Five protons in the 0h11/2 shell with a hexadecapole force: bounds on the lowest I = 19/2 level

Five protons occupy one j = 11/2 orbit, a finite basis of 12 states. In MeV,
H = −n₀ − 0.27 n₂ + 0.43 n₄ + 0.09 n₆ − 0.4 n₈ + 0.48 n₁₀,
where n_J counts the pairs of angular momentum J = 0, 2, …, 10. The pair energies are those of a pure hexadecapole–hexadecapole attraction, rounded. Bound E, the lowest of the four levels with total spin I = 19/2.

Bounds are rounded outwards (lower ones down, upper ones up), and the certificate's collected terms down. Gaps and percentages come from the printed numbers.

⟨H⟩ depends only on the mean n_J ≥ 0, so minimizing it under any conditions that every state obeys bounds E from below. There are 5·4/2 = 10 pairs, so E ≥ 10·(−1) = −10. Written as a sum over pairs, I² fixes X = 6 n₂ + 20 n₄ + 42 n₆ + 72 n₈ + 110 n₁₀ at I(I + 1) + 5·3·j(j + 1) = 399/4 + 2145/4 = 636. These sum rules give −4.70, at n₀ = 7/6 and n₈ = 53/6.

The square of the rank-k multipole operator (k = 2, …, 11) can't be negative. Recoupled into pairs, it is G_k = 5 + 2 Σ R_k(J) n_J ≥ 0, with R_k(J) = −12{11/2 11/2 J; 11/2 11/2 k} (a 6j symbol). With v particles unpaired (the seniority), the quasi-spin Casimir gives n₀ = (5 − v)(9 − v)/24. The levels divide into 1 with v = 3 and 3 with v = 5, so n₀ ≤ 1/2.

Of these 11 inequalities the minimum violates three. Each step imposes the violated one that raises the bound most. Bounds come from the unrounded minima.
1. G₇ = 5 − (461890 n₀ − 204782 n₂ + 127585 n₄ − 114855 n₆ + 182055 n₈ + 27775 n₁₀)/230945 is −4.30 there. Imposing G₇ ≥ 0 gives E ≥ −3.40, at n₂ ≈ 1.538, n₈ ≈ 8.002 and n₁₀ ≈ 0.4602. In its place, n₀ ≤ 1/2 would give −4.21 and G₂ (which was −1.7) would give −4.33.
2. G₂ = 5 + (10010 n₀ + 7562 n₂ + 2690 n₄ − 2590 n₆ − 5110 n₈ − 550 n₁₀)/5005 is −0.897 there. Imposing G₂ ≥ 0 gives E ≥ −3.20, at n₀ ≈ 0.1922, n₂ ≈ 1.534, n₈ ≈ 7.456 and n₁₀ ≈ 0.8180. In its place, G₈ (which was −0.45) would give −3.26 and G₆ (which was −0.34) would give −3.36.
Now all 11 hold. For a certificate, subtract the conditions with rounded multipliers, collect terms, and give all 10 pairs the lowest coefficient:
H ≥ H − 0.263 G₇ − 0.2218 G₂ − 0.01322 (X − 636)
≥ 5.9839 − 0.9176 n₀ − 0.9177 n₂ + 0.1916 n₄ − 0.4813 n₆ − 0.9181 n₈ − 0.9182 n₁₀
≥ 5.9839 − 10·0.9182 ≥ −3.20.
Leaving out one group at a time, the linear program falls to −3.46 without the odd-rank G_k and to −3.40 without the even-rank G_k, and can spare seniority.

Trial states in this sector bound E from above. The one of seniority 3, with n_J ≈ 0.50, 0.70, 1.15, 1.56, 3.34, 2.75, gives E ≤ −0.07. One of greatest G₂, with n_J ≈ 0.03, 1.64, 1.37, 1.53, 1.64, 3.78, gives E ≤ 1.42. The best I = 19/2 vector in 17 determinants (7 ms), with n_J ≈ 0.33, 0.88, 0.63, 1.66, 4.40, 2.10, gives E ≤ −0.89. The best vector's excess of 2.31 MeV over −3.20 comes from the certificate's terms (multiplier times value in the unrounded state), led by 0.4369·1.66 for n₆ (31%), 1.1098·0.627 for n₄ (30%), 0.263·1.88 for G₇ (21%) and 0.2218·1.73 for G₂ (17%). The other 1% is rounding.

For O of the form a†a†a† (T1) or a†a†a (T2), the three-body terms of O†O + OO† ≥ 0 cancel, which leaves 28 matrix conditions on the n_J, of size ≤ 6. Step 2 violates 16, above all T2 at rank 9/2. That one implies 234 n₀ − 6 n₂ + 107 n₄ + 103 n₆ − 47 n₈ + 4 n₁₀ ≥ 0, where step 2 has −311, and this cut alone gives −2.36. With all 28, a minimum (uncertified) has n_J ≈ 0.50, 0.94, 0.18, 1.47, 5.14, 1.77.
conditions | E ≥ | gap | time
sum rules | −4.70 | 213% | <1 ms
linear program | −3.20 | 129% | 1 ms
+ T1 | −2.37 | 83% | 20 ms
+ T2 | −1.76 | 49% | 50 ms
Gaps to the upper bound are shares of the 1.79 MeV of binding below 0.90, the mean energy of all states. So −1.76 ≤ E ≤ −0.89 MeV, with the lower bound from the T2 row, whose own certificate isn't printed.

Nearby spins have these numbers of levels, two lower bounds and upper bound.
I | levels | linear program | + T1, T2 | E ≤
11/2 | 5 | −3.88 | −2.77 | −1.98
13/2 | 4 | −3.75 | −2.39 | −0.54
15/2 | 5 | −3.61 | −2.21 | −0.14
17/2 | 4 | −3.45 | −2.00 | −0.46
19/2 | 4 | −3.20 | −1.76 | −0.89
21/2 | 3 | −2.92 | −1.49 | 0.21
23/2 | 3 | −2.62 | −1.17 | 0.28
25/2 | 2 | −2.09 | −0.06 | 1.00
The ground state lies at or below −1.98. Run on all 17 possible spins, listed or not, the linear program leaves I ≤ 25/2 for it, the least bound among the rest being −1.93 at I = 27/2. Adding T1 and T2 leaves 3/2 ≤ I ≤ 17/2, the least bound among the rest being −1.93 at I = 27/2, where only the linear program was run.